Grand potential of free fermions on the face-centred cubic lattice with two types of bond at T = 1

The infinite face-centred cubic lattice has a site at each integer (r₁,r₂,r₃). Sites that differ by (1,0,0), (0,1,0), (0,0,1), (1,−1,0) or (1,0,−1) share a bond of type 1, and those that differ by (0,1,−1) share a bond of type 2. Spinless fermions hop with the one-particle matrix h, whose elements are −2 on type 1 and −1 on type 2, at zero chemical potential. With Boltzmann's constant 1, bound W = −T ln 2 − Ω, where Ω is the grand potential per site.

Bounds are rounded outwards (lower ones down, upper ones up), and the gaps between them come from the printed numbers.

Over h's eigenvalues ε, Ω = ⟨ε⟩/2 − T⟨ln 2cosh(ε/2T)⟩. So W is the mean of g(x) = ln cosh((1/2)√x) over the spectrum of x = h². As a sum of T ln(1 + x/ν²) over Matsubara frequencies ν, g has derivatives of alternating sign. The largest absolute row sum of h is 22, so x ≤ 484.

Summing the squares in a row of hᵏ gives the diagonal of h²ᵏ.
h²: 10×2² + 2×1² = 42; h⁴: 42² + 6×16² + 12×12² + 16×8² + 18×4² + 2×1² = 6342.

For k = 0, 1, …, the moments mₖ = ⟨xᵏ⟩ begin 1, 42, 6342, 1642980, 524222790, 184383163692, 68699003346204. The means of (484 − x)xᵏ begin 442, 13986, 1426548, 270979530, 69340666668, 20542447880724.

A Gauss, Radau or Lobatto rule replaces the spectrum by a few weighted nodes with the same moments up to order K, fixing none, one or both ends of x's range as nodes. The others are the roots of a polynomial that is orthogonal under the weight which vanishes at those ends. The rule integrates a Hermite interpolant of g, whose remainder has one sign, so rules with a node at 0 give lower bounds and the others upper bounds.
K = 1: Lobatto gives (221/242) g(0) + (21/242) g(484), so W ≥ 0.894.
   Gauss gives g(42), so W ≤ 2.549.
K = 2: Radau gives (109/151) g(0) + (42/151) g(151), so W ≥ 1.516.
   Radau gives 0.9771 g(6993/221) + 0.02290 g(484) ≈ 2.0744 + 0.2360, so W ≤ 2.311.
K = 3: Lobatto gives 0.6299 g(0) + 0.35895 g(102.00) + 0.01113 g(484) ≈ 0 + 1.5638 + 0.1147, so W ≥ 1.678.
   Gauss, from the roots of 763x² − 229436x + 4797366, gives 0.9241 g(22.61) + 0.075898 g(278.09) ≈ 1.5644 + 0.5802, so W ≤ 2.145.
K = 4: Radau, from the roots of x² − 402.915x + 21721.6, gives 0.5129 g(0) + 0.4479 g(64.11) + 0.03921 g(338.8) ≈ 0 + 1.4828 + 0.3337, so W ≥ 1.816.
   Radau, from the roots of x² − 229.51x + 4034.9, gives 0.88893 g(19.184) + 0.10527 g(210.33) + 0.005796 g(484) ≈ 1.342 + 0.690 + 0.060, so W ≤ 2.092.

Gaps are relative to the last row's midpoint, W ≈ 1.96, and some odd K are skipped.
K | W ≥ | W ≤ | gap/W
5 | 1.865 | 2.044 | 9.1%
6 | 1.903 | 2.020 | 6.0%
7 | 1.920 | 1.999 | 4.0%
8 | 1.934 | 1.989 | 2.8%
10 | 1.948 | 1.975 | 1.4%
12 | 1.955 | 1.968 | 0.66%
14 | 1.9581 | 1.9644 | 0.32%
These rules and 14 exact moments took 0.1 s. The high-temperature series begins 21/4 − 1057/32 + 27383/48 − 42437083/3072 ≈ −13271, with growing terms. At K = 8, knowing only x ≤ 968 gives W ≤ 1.995, and having no ceiling W ≤ 1.999, which multiply the gap by 1.1 and 1.2.

Now reverse the hopping's sign on the (1,0,−1) bonds.
h²: 10×2² + 2×1² = 42; h⁴: 42² + 6×12² + 16×8² + 24×4² + 2×1² = 4038; h⁶: 2×228² + 4×204² + 4×156² + 2×123² + 4×72² + 2×60² + 12×48² + 4×42² + 2×36² + 2×30² + 60×24² + 2×18² + 8×12² + 10×8² + 12×6² + 2×1² = 502500.
The moments become 1, 42, 4038, 502500, 71025990, 10827336492, …, first differing at m₂. With the same K for both models, it takes K = 6 to prove that this lowers Ω, by W ≥ 2.046 against the old bound, W ≤ 2.020.